Choosing moments to bound the energy of a C₁₂H₁₂ hydrocarbon with one heptagon in the Hubbard model

The molecule is C₁₂H₁₂, with the SMILES C=CC=C1C=CC(=C)C(=C)C=C1. Its 12 carbons, numbered in that order, have one π orbital each, and the 12 bonds are 1–2–…–8, 9–10, 11–12, 4–12, 7–9 and 9–11. The Hamiltonian is H = −t Σ hᵢⱼ + U Σ nᵢ↑nᵢ↓, where hᵢⱼ = Σσ (c†ᵢσ cⱼσ + h.c.) hops along a bond. Here t = 1 and U = 1.5, so energies are in units of t.

E₀ is the lowest energy of this finite lattice model with 12 π electrons. Which of 10 families of constraints raise a lower bound on it most cheaply?

Bounds are rounded outwards (lower ones down, upper ones up), and in the table of candidates, shares between 1.5% and 2% are rounded down. Unless stated otherwise, gaps and percentages come from the printed numbers.

The Hückel levels are −2.239, −1.820, −1.356, −1.242, −0.477, −0.298, 0.262, 0.738, 0.879, 1.395, 2.063 and 2.095, so 12 free electrons close a shell below a gap of 0.560, at a total of −14.86. With the interaction, the best determinant found, which breaks spin symmetry with |n↑ − n↓| up to 0.21, gives E₀ ≤ −10.3641, and a Lanczos vector of spin 0 over 853,776 determinants gives E₀ ≤ −10.9378. Their difference, 0.5737, serves as the correlation energy.

A ground state makes the matrix ⟨A†B⟩ positive semidefinite for A, B in any list of operators, and has ⟨A†(Σnᵢ − 12)⟩ = 0, so the least ⟨H⟩ under these conditions is a lower bound. The first list has 1, cᵢσ, nᵢ, nᵢ↑nᵢ↓, cᵢ↑cᵢ↓, the spins Sᵢ and their adjoints. Averaging over spin rotations and the symmetry (5↔12, 6↔11, 7↔9, 8↔10) leaves 278 unknown moments, and the bound is −14.8611. No state has the optimal moments found. They make atom 7 empty, single and double with probabilities p₀ = 0.000, p₁ = 1.000 and p₂ = 0.000, for which Cauchy–Schwarz limits √(⟨h₆₇⟩² + ⟨h₇₈⟩² + ⟨h₇₉⟩²) to √(8p₁)(√p₀ + √p₂) = 0.00, yet they have √(0.898² + 1.617² + 0.727²) = 1.99.

At atom 4 the equations of motion are
  [c₄↑, H] = −c₃↑ − c₅↑ − c₁₂↑ + 1.5n₄↓c₄↑,
  [n₄↓c₄↑, H] = 1.5n₄↓c₄↑ − (n₄↓c₃↑ − S⁻₄c₃↓ + c†₃↓c₄↑c₄↓) − (n₄↓c₅↑ − S⁻₄c₅↓ + c†₅↓c₄↑c₄↓) − (n₄↓c₁₂↑ − S⁻₄c₁₂↓ + c†₁₂↓c₄↑c₄↓).
They suggest some of these 10 candidates, each taken together with adjoints, spin-rotated images and i ↔ j:
- Hubbard operators: nᵢ↓cᵢ↑ on the 12 atoms
- singlet pairs: cᵢ↑cⱼ↓ − cᵢ↓cⱼ↑ on the 12 bonds
- triplet pairs: cᵢ↑cⱼ↑ on the 12 bonds
- spin-dressed electrons: Sᶻᵢcⱼ↑ + S⁻ᵢcⱼ↓ on the 12 bonds
- pair-dressed holes: c†ⱼ↓cᵢ↑cᵢ↓ on the 12 bonds
- spin-dressed Hubbard operators: Sᶻᵢ(nⱼ↓ − ½)cⱼ↑ + S⁻ᵢ(nⱼ↑ − ½)cⱼ↓ on the 12 bonds
- distant spin dressings: Sᶻᵢcₖ↑ + S⁻ᵢcₖ↓ on the 15 pairs i, k two bonds apart
- two-site density matrices: ρ ⪰ 0 on the 12 bonds
- three-site density matrices: ρ ⪰ 0 on the 15 connected triples
- stationarity conditions: ⟨[H, A†B]⟩ = 0, true of any eigenstate, for A and B of the form cᵢ↑ or nᵢ↓cᵢ↑

Each round tries every candidate left. The table gives the share of the remaining gap that it closes, and in brackets the moments that it adds. Of those that close at least 2% and a third of the round's largest share, the best per added moment is kept. A row ends when its family is kept. We stop after six rounds. Figures for sets whose bounds aren't printed use unrounded values.

candidate | round 1 | round 2 | round 3 | round 4 | round 5 | round 6
Hubbard operators | 90% (110) | 84% (87)
singlet pairs | 45% (118) | 24% (103) | 0% (103) | <0.1% (103) | 0% (103) | 0% (103)
triplet pairs | 0% (35) | <0.1% (35) | 0% (35) | 0% (35) | 0% (35) | 0% (35)
spin-dressed electrons | 0% (283) | 49% (260) | 54% (386)
pair-dressed holes | 51% (267) | 25% (252) | 12% (378) | 17% (594) | 7% (839) | 8% (1064)
spin-dressed Hubbard operators | 0% (317) | 17% (294) | 20% (386) | 31% (560) | 27% (844)
distant spin dressings | 0% (386) | 10% (386) | 40% (505) | 49% (791)
two-site density matrices | 36% (23)
three-site density matrices | 67% (635) | 48% (612) | 14% (586) | 19% (491) | 7% (457) | 6% (362)
stationarity conditions | 0% (140) | <0.1% (133) | 0.4% (100) | 1% (100) | 2% (100) | 1.6% (100)

round | added | moments | largest block | seconds for the kept set | E₀ ≥ | gap/correlation energy
1 | two-site density matrices | 301 | 16 | 0.3 | −13.4438 | 437%
2 | Hubbard operators | 388 | 16 | 0.3 | −11.3269 | 68%
3 | spin-dressed electrons | 774 | 31 | 1.0 | −11.1171 | 31%
4 | distant spin dressings | 1565 | 48 | 4.4 | −11.0301 | 16%
5 | spin-dressed Hubbard operators | 2409 | 63 | 11 | −11.0051 | 12%
6 | three-site density matrices | 2771 | 63 | 18 | −11.0009 | 11%

The spin-dressed electrons work together with the two-site density matrices: they raise the bound by under 0.001 in round 1, but by 1.239 in round 2. Once the Hubbard operators are in, the gain from spin-dressed electrons falls from 1.239 to 0.2098. Leaving one family out of the final set multiplies its gap by 1.00 (two-site density matrices), 3.1 (Hubbard operators), 1.76 (spin-dressed electrons), 1.70 (distant spin dressings), 1.36 (spin-dressed Hubbard operators) and 1.07 (three-site density matrices).

Here are some uncertified moments of the optima found, beside the symmetry-averaged trial state's. Spin correlations are left out where the energy needn't fix them yet.

moment | round 1 | round 2 | round 6 | trial state
⟨n₁⟩ | 1.001 | 1.001 | 1.003 | 1.004
⟨n₂⟩ | 0.999 | 1.002 | 1.000 | 1.001
⟨n₃⟩ | 1.007 | 1.007 | 1.005 | 1.008
⟨n₄⟩ | 0.993 | 0.997 | 0.995 | 0.996
⟨n₅⟩ | 1.002 | 0.995 | 0.993 | 0.993
⟨n₆⟩ | 0.997 | 0.993 | 0.991 | 0.992
⟨n₇⟩ | 0.994 | 0.998 | 0.999 | 0.998
⟨n₁↑n₁↓⟩ | 0.081 | 0.122 | 0.158 | 0.166
⟨n₂↑n₂↓⟩ | 0.080 | 0.179 | 0.189 | 0.191
⟨n₃↑n₃↓⟩ | 0.065 | 0.145 | 0.185 | 0.194
⟨n₄↑n₄↓⟩ | 0.040 | 0.174 | 0.198 | 0.203
⟨n₅↑n₅↓⟩ | 0.065 | 0.157 | 0.181 | 0.186
⟨n₆↑n₆↓⟩ | 0.062 | 0.151 | 0.179 | 0.185
⟨n₇↑n₇↓⟩ | 0.063 | 0.181 | 0.198 | 0.199
⟨h₁₂⟩ | 1.469 | 1.528 | 1.581 | 1.611
⟨h₂₃⟩ | 1.292 | 1.102 | 1.030 | 0.997
⟨h₃₄⟩ | 1.108 | 1.159 | 1.280 | 1.318
⟨h₄₅⟩ | 1.097 | 0.971 | 0.916 | 0.892
⟨h₅₆⟩ | 1.331 | 1.418 | 1.497 | 1.527
⟨h₆₇⟩ | 1.176 | 0.941 | 0.893 | 0.866
⟨h₇₈⟩ | 1.352 | 1.449 | 1.507 | 1.540
⟨S₁·S₂⟩ | – | – | −0.362 | −0.370
⟨S₂·S₃⟩ | – | – | −0.153 | −0.135
⟨S₃·S₄⟩ | – | – | −0.233 | −0.237
⟨S₄·S₅⟩ | – | – | −0.121 | −0.103
⟨S₅·S₆⟩ | – | – | −0.324 | −0.323
⟨S₆·S₇⟩ | – | – | −0.112 | −0.099

With the multipliers checked in interval arithmetic, the families kept give −11.0009 ≤ E₀ ≤ −10.9378. For other values of U, here is the bracket with the first list and Hubbard operators, and the share of it that one more family closes.

U | 1 | 2 | 4 | 8 | 16
E₀ ≤ | −12.119 | −9.880 | −6.775 | −3.878 | −2.020
E₀ ≥ | −12.323 | −10.463 | −7.898 | −5.097 | −2.854
singlet pairs | 0% | 0% | 0% | 0% | 0%
triplet pairs | 0% | 0% | 0% | 0% | 0%
spin-dressed electrons | 52% | 54% | 55% | 58% | 63%
pair-dressed holes | 12% | 9% | 7% | 5% | 2%
spin-dressed Hubbard operators | 20% | 21% | 28% | 51% | 64%
distant spin dressings | 42% | 38% | 30% | 21% | 11%
two-site density matrices | 0% | 0% | 0% | 0% | 0%
three-site density matrices | 10% | 16% | 25% | 35% | 44%
stationarity conditions | 0% | 0% | 0% | 0% | 0%